The one-dimensional soft-Coulomb model of [He–H–H–H]⁺

Four electrons on a continuous line repel by w(r) = 1/√(r² + 1), in atomic units. Fixed nuclei of charges 2, 1, 1 and 1 at x = −4, −1, 2 and 4 attract each with v(x) = −2/√((x + 4)² + 1) − 1/√((x + 1)² + 1) − 1/√((x − 2)² + 1) − 1/√((x − 4)² + 1). E is the lowest singlet, and E′ the lowest triplet. Nuclear repulsion is not included.

Bounds, including those on v, orbital energies and Onsager's cost, are rounded outwards (lower ones down, upper ones up). Gaps and the percentage recovered come from the printed numbers.

Cutting the line at ±13 with Neumann conditions can only lower E, and v ≥ −0.430 outside. With one, two, three or four electrons out there, their repulsion dropped and the rest bounded as below, the energy is at least −5.159 − 0.430 = −5.589, −3.846 − 2 × 0.430 = −4.706, −2.155 − 3 × 0.430 = −3.445 or −4 × 0.430 = −1.720. So a lower bound for |x| < 13 holds on the whole line, up to −5.589.

At the nuclei, v(−4) = −2 − 1/√10 − 1/√37 − 1/√65 = −2.605, v(−1) = −2/√10 − 1 − 1/√10 − 1/√26 = −2.145, v(2) = −2/√37 − 1/√10 − 1 − 1/√5 = −2.092 and v(4) = −2/√65 − 1/√26 − 1/√5 − 1 = −1.891. Inside the cuts, orbitals 1 to 6 have energies of at least −2.155, −1.898, −1.742, −1.434, −1.207, −0.941. Dropping w gives E ≥ −2 × 2.155 − 2 × 1.898 = −8.106.

Onsager: w is positive definite, so the four electrons with countercharges 1.3, 0.8, 0.8 and 0.6 at −4, −1, 2 and 4 have energy ≥ 0, self-terms included. In place of their repulsion, v becomes −0.7/√((x + 4)² + 1) − 0.2/√((x + 1)² + 1) − 0.2/√((x − 2)² + 1) − 0.4/√((x − 4)² + 1), at a cost of ½(4 + 1.3² + 0.8² + 0.8² + 0.6²)w(0) + 0.48w(2) + 1.68w(3) + 0.48w(5) + 1.04w(6) + 0.78w(8) ≤ 4.773. The new levels inside the cuts give E ≥ −2 × 0.610 − 2 × 0.491 − 4.773 = −6.975, recovering 55% of w's effect (about 2.05).

A preliminary trial state gives E ≤ −6.04. Bazley's inequality w ≥ P[P(w + c)⁻¹P]⁻¹P − c holds for any projection P and shift c > 0. If P keeps the orbital products with energy under the cutoff −6.04 + 6c, all others stay at or above −6.04, and a finite matrix gives the bound. Projected singly, the pairs in the orbitals (1,1,2,2), even or odd under exchange, would trade means for harmonic means:
pair | number | ⟨w⟩ | 1/⟨1/(w + 0.02)⟩ − 0.02
(1,1) even | 1 | 0.692 | 0.596
(1,2) odd | 3 | 0.294 − 0.042 ≈ 0.252 | 0.214
(1,2) even | 1 | 0.294 + 0.042 ≈ 0.336 | 0.238
(2,2) even | 1 | 0.524 | 0.382
First order is about −8.106 + 0.692 + 3 × 0.252 + 0.336 + 0.524 ≈ −5.798. The cutoff −5.92 keeps 141 singlets and gives −6.066. The best trial state's main configurations in the first eight orbitals have these uncertified weights.
orbitals | energy | in that matrix's lowest state | in the best trial state
(1,1,2,2) | −2 × 2.155 − 2 × 1.898 = −8.106 | 0.6185 | 0.6115
(1,1,2,3) | −2 × 2.155 − 1.898 − 1.742 = −7.950 | 0.2288 | 0.2280
(1,1,2,4) | −2 × 2.155 − 1.898 − 1.434 = −7.642 | 0.0612 | 0.0607
(1,1,2,5) | −2 × 2.155 − 1.898 − 1.207 = −7.415 | 0.0197 | 0.0199
(1,1,2,6) | −2 × 2.155 − 1.898 − 0.941 = −7.149 | 0.0099 | 0.0107
(1,1,4,4) | −2 × 2.155 − 2 × 1.434 = −7.178 | 0.0083 | 0.0089
(1,2,2,5) | −2.155 − 2 × 1.898 − 1.207 = −7.158 | 0.0083 | 0.0085
all others | – | 0.0453 | 0.0518

Rayleigh–Ritz with walls at ±13 gives upper bounds, and gaps are relative to w's effect, 2.05.
c | cutoff | Neumann states | lower | upper | gap | time
0.02 | −5.92 | 141 | −6.066 | −6.049 | 0.83% | 80 ms
0.15 | −5.14 | 400 | −6.0579 | −6.0518 | 0.30% | 0.20 s
0.3 | −4.24 | 1083 | −6.0552 | −6.0525 | 0.13% | 0.74 s
So −6.0552 ≤ E ≤ −6.0525. The trial state has ⟨Σw⟩ ≈ 1.89 and largest natural occupations 1.966, 1.865, 0.127, 0.029, with 1.705, 0.620, 0.952 and 0.723 electrons nearest to x = −4, −1, 2 and 4.

The same method encloses the other state.
state | bound without w (inside the cuts) | main orbitals and weight | lower | upper | minus E
lowest triplet | −7.950 | (1,1,2,3), 66% | −5.9498 | −5.9469 | [0.1027, 0.1083]

Moving the four nuclei gives:
spacings | nuclear repulsion | that plus E | E′ − E (≥ 0 by Lieb–Mattis)
2, 2, 1 | 3.2423 | [−3.8951, −3.8918] | [0.2886, 0.2977]
2.5, 2.5, 1.5 | 2.6078 | [−3.9279, −3.9230] | [0.1819, 0.1920]
3, 3, 2 | 2.16888 | [−3.8864, −3.8836] | [0.1027, 0.1083]
3.5, 3.5, 2.5 | 1.8522 | [−3.8294, −3.8230] | [0.0475, 0.0609]
4.5, 4.5, 3.5 | 1.4299 | [−3.729, −3.717] | [0, 0.023]
So along this path the total has a local minimum between (2, 2, 1) and (3, 3, 2).